Quantum Max Cut on a tree with 12 vertices

On 12 qubits, hᵢⱼ = (1 − SWAPᵢⱼ)/2 projects on a singlet. Bound the top eigenvalue λ of Σ hᵢⱼ over the 11 edges 1–2, 2–3, 2–7, 4–5, 5–6, 6–7, 6–12, 8–9, 9–10, 10–11, 11–12.

Bounds are rounded outwards (lower ones down, upper ones up). Percentages come from the printed bounds, and the share of λ that the matching achieves is rounded down.

Any state's score bounds λ from below. A maximum cut, {1,3,5,7,8,10,12} | {2,4,6,9,11}, takes every edge, and scores 11/2 as a product state. Singlets on the matching 2–7, 4–5, 6–12, 8–9, 10–11 leave 1/4 on the other edges, and score 5 + 6/4 = 6.5.

From above, a star of d edges has Σh ≤ (d+1)/2, so the positive parts of 2⟨h⟩ − 1 form a fractional matching. Its dual, yᵢ + yⱼ ≥ 1 with y = 1 on {2,4,6,9,11} (0 elsewhere), gives λ ≤ (11 + 5)/2 = 8.

Squares of Hermitian operators are nonnegative, and expand by h² = h and {hᵢⱼ, hᵢₖ} = (hᵢⱼ + hᵢₖ − hⱼₖ)/2.
  (2 − (h₁,₂ + h₂,₃ + h₂,₇))² = 4 − 2(h₁,₂ + h₂,₃ + h₂,₇) − 0.5(h₁,₃ + h₁,₇ + h₃,₇), weight 30
  (5 − 4h₄,₅ − 2h₅,₆)² = 25 − 20h₄,₅ − 12h₅,₆ − 4h₄,₆, weight 3
  (5 − h₅,₆ − 3(h₆,₇ + h₆,₁₂))² = 25 − 6h₅,₆ − 15(h₆,₇ + h₆,₁₂) − 1.5(h₅,₇ + h₅,₁₂) − 4.5h₇,₁₂, weight 4
  (3 − 2(h₈,₉ + h₉,₁₀))² = 9 − 6(h₈,₉ + h₉,₁₀) − 2h₈,₁₀, weight 10
  (3 − 2(h₁₀,₁₁ + h₁₁,₁₂))² = 9 − 6(h₁₀,₁₁ + h₁₁,₁₂) − 2h₁₀,₁₂, weight 10
The weighted sum is ≥ 0, with constant 30×4 + 3×25 + 4×25 + 10×9 + 10×9 = 475. Dropping non-edges, each coefficient of −h should reach 60:
  1–2, 2–3: 30×2 = 60
  2–7: 30×2 = 60
  4–5: 3×20 = 60
  5–6: 3×12 + 4×6 = 60
  6–7: 4×15 = 60
  6–12: 4×15 = 60
  8–9: 10×6 = 60
  9–10: 10×6 = 60
  10–11: 10×6 = 60
  11–12: 10×6 = 60
So λ ≤ 475/60 < 7.9167.

Diagonalization certifies 7.6073 ≤ λ ≤ 7.6074. Measured from the lower end, the stars are 5.2% off and these squares 4.1%. At level k of a hierarchy, a semidefinite program finds the best sum of squares of degree-k polynomials in Paulis or swaps:
  Pauli level 1 (56 moments): λ ≤ 11.0001, 45% off
  swap level 1 (1136 moments, 0.5 s): λ ≤ 7.6822, 0.98% off
  Pauli level 2 (1136 moments, 1 s): λ ≤ 7.6250, 0.23% off
  swap level 1 plus products of two edges (2047 moments, 4 s): λ ≤ 7.6108, 0.046% off

Uncertified ⟨h⟩ at swap level 1 (in brackets, the top eigenstate), for one edge of each symmetry class: 0.68 (0.70) on 1–2, 0.60 (0.55) on 2–7, 0.92 (0.93) on 4–5, 0.50 (0.49) on 5–6, 0.72 (0.71) on 6–7, 0.67 (0.64) on 6–12, 0.86 (0.88) on 8–9, 0.60 (0.58) on 9–10, 0.74 (0.75) on 10–11, 0.70 (0.67) on 11–12. The relaxation puts 4.008 on the 10 pairs within {4,5,6,7,12}, where a total spin ≥ 1/2 allows (5 − 1)(5 + 3)/8 = 4. That constraint alone gains almost nothing.

By the printed squares alone, the matching achieves 6.5/7.9167 ≥ 82.1% of λ.